Cutting a 12-site piece of the triangular lattice into fragments: lower bounds in the Hubbard model

The sites, with one orbital each, lie on a triangular grid:

   1
 2   3   4   5
       6   7
 8   9  10  11
  12

The 19 nearest-neighbour bonds are 1–2–3–4–5, 6–7, 8–9–10–11, 1–3, 3–6, 4–6, 4–7, 5–7, 6–9, 6–10, 7–10, 7–11, 8–12 and 9–12. The Hamiltonian is H = −t Σ hᵢⱼ + U Σ nᵢ↑nᵢ↓, where hᵢⱼ = Σσ (c†ᵢσ cⱼσ + h.c.) hops along a bond. Here t = 1 and U = 4, so energies are in units of t.

We bound E₀, the lowest energy of this finite lattice model with 12 electrons, using interacting pieces of at most six sites.

Bounds are rounded outwards (lower ones down, upper ones up), unless marked “about”. Gaps and percentages come from the printed numbers.

From above, the best determinant found, which breaks spin symmetry with |n↑ − n↓| up to 0.83, gives −6.521 and a Lanczos vector of spin 0 over 853,776 determinants gives E₀ ≤ −8.358, with a hopping energy of −14.5. For a lower bound, put xᵢ = nᵢ − 1 and qᵢ = xᵢ²/2. Since Σxᵢ = 0, the on-site terms equal 4Σqᵢ, and any multiple μΣxᵢ can be subtracted. If H is cut into pieces, E₀ is at least the sum of their lowest eigenvalues, each taken over all electron numbers N and spins S (Anderson's bound).

Start with the triangles. Each term is shared equally among those of the eight pieces that contain it. Here μ = 0.6. Like pieces share a row.

piece | how many | N, S | energy ≥
−(h₁₂ + h₁₃ + h₂₃) + 4(q₁ + q₂) + 2q₃ − 0.6(x₁ + x₂) − 0.3x₃ | 2 | 3, 1/2 | −1.565
−(h₃₄ + h₃₆) − 0.5h₄₆ + 2q₃ + (4/3)q₄ + q₆ − 0.3x₃ − 0.2x₄ − 0.15x₆ | 2 | 2, 0 | −2.068
−(h₄₅ + h₅₇) − 0.5h₄₇ + (4/3)q₄ + 4q₅ + q₇ − 0.2x₄ − 0.6x₅ − 0.15x₇ | 2 | 3, 1/2 | −1.686
−0.5(h₄₆ + h₄₇ + h₆₇) + (4/3)q₄ + q₆ + q₇ − 0.2x₄ − 0.15(x₆ + x₇) | 2 | 2, 0 | −0.992

So E₀ ≥ −2×1.565 − 2×2.068 − 2×1.686 − 2×0.992 = −12.622. The pieces' ground states disagree: ⟨h₄₇⟩ is 0.02 in {4, 5, 7} but 1.30 in {4, 6, 7} (the symmetry-averaged trial state has 0.72), and ⟨q₄⟩ is 0.104 in {4, 5, 7} but 0.254 in {3, 4, 6} (the trial state has 0.160). Moving a little of a term to the piece where it contributes the higher energy raises the sum.

The next table tunes the shares, then adds a free-electron piece that spans the whole graph (its minimum is −Σ|one-electron levels|), and then lets overlapping pieces trade terms Sᵢ·Sⱼ, xᵢxⱼ and longer hops that cancel in the sum. Each entry has its own tuned μ. A piece that lies inside a larger one is dropped.

pieces | how many | sites in each | equal | tuned | free piece | trades | gap/hopping energy | seconds
bonds | 19 | 2 | −27.99 | −27.85 | −15.28 | −15.28 | 48% | 1.3
stars (a site and its neighbours) | 6 | 5–6 | −10.24 | −9.36 | −9.36 | −9.14 | 5.4% | 15
connected triples | 34 | 3 | −17.55 | −11.73 | −10.92 | −10.89 | 17% | 4.8
triangles | 8 | 3 | −12.48 | −11.89 | −10.92 | −10.91 | 18% | 0.7
connected sets of four | 63 | 4 | −17.34 | −9.98 | −9.98 | −9.82 | 10% | 23
fused triangles (joined in pairs where they share a bond) | 7 | 3–4 | −12.03 | −10.40 | −10.21 | −10.07 | 12% | 1.2

For the stars, the three steps remove 47%, 0% and 12% of the equal shares' gap. Without the free piece, the tuned bonds do worse than simply dropping U, which gives about −17.55.

Here is a whole certificate on the stars, with the shares from the column “tuned” rounded. Here μ = 0.71. Copies are images under the symmetries of H. A piece's slack is its mean in the symmetry-averaged trial state less its bound.

piece | copies | N, S | energy ≥ | slack
−(h₁₂ + h₁₃ + h₂₃) − 0.35h₃₄ − 0.33h₃₆ − 0.12h₄₆ + 4(q₁ + q₂) + 2.62q₃ + 0.29q₄ + 0.11q₆ − 0.71(x₁ + x₂) − 0.56x₃ − 0.06x₄ − 0.09x₆ | 2 | 5, 1/2 | −1.865 | 0.157
−0.16h₃₄ − 0.05h₃₆ − 0.23h₄₅ − 0.17h₄₆ − 0.18h₄₇ − 0.1h₅₇ − 0.08h₆₇ + 0.2(q₃ + q₇) + 0.97q₄ + 0.65q₅ + 0.19q₆ + 0.03x₃ − 0.02x₄ − 0.06x₅ − 0.01x₆ − 0.04x₇ | 2 | 5, 1/2 | −0.487 | 0.084
−0.49(h₃₄ + h₉,₁₀) − 0.62(h₃₆ + h₆₉) − 0.54(h₄₆ + h₆,₁₀) − 0.17(h₄₇ + h₇,₁₀) − 0.4h₆₇ + 1.18(q₃ + q₉) + 1.3(q₄ + q₁₀) + 3.02q₆ + 0.37q₇ − 0.18(x₃ + x₉) − 0.26(x₄ + x₁₀) − 0.62x₆ + 0.09x₇ | 1 | 5, 1/2 | −2.039 | 0.291
−0.77(h₄₅ + h₁₀,₁₁) − 0.17(h₄₆ + h₆,₁₀) − 0.65(h₄₇ + h₇,₁₀) − 0.9(h₅₇ + h₇,₁₁) − 0.44h₆₇ + 1.44(q₄ + q₁₀) + 3.35(q₅ + q₁₁) + 0.38q₆ + 3.23q₇ − 0.37(x₄ + x₁₀) − 0.65(x₅ + x₁₁) + 0.11x₆ − 0.72x₇ | 1 | 6, 0 | −2.619 | 0.230

So E₀ ≥ −2×1.865 − 2×0.487 − 2.039 − 2.619 = −9.362. The slacks of all copies add up to 1.003, which is this certificate's gap up to rounding, and 31% of that lies in the piece on {1, 2, 3, 4, 6} and its image. The best entry in the table of all the cuts gives −9.14 ≤ E₀ ≤ −8.358.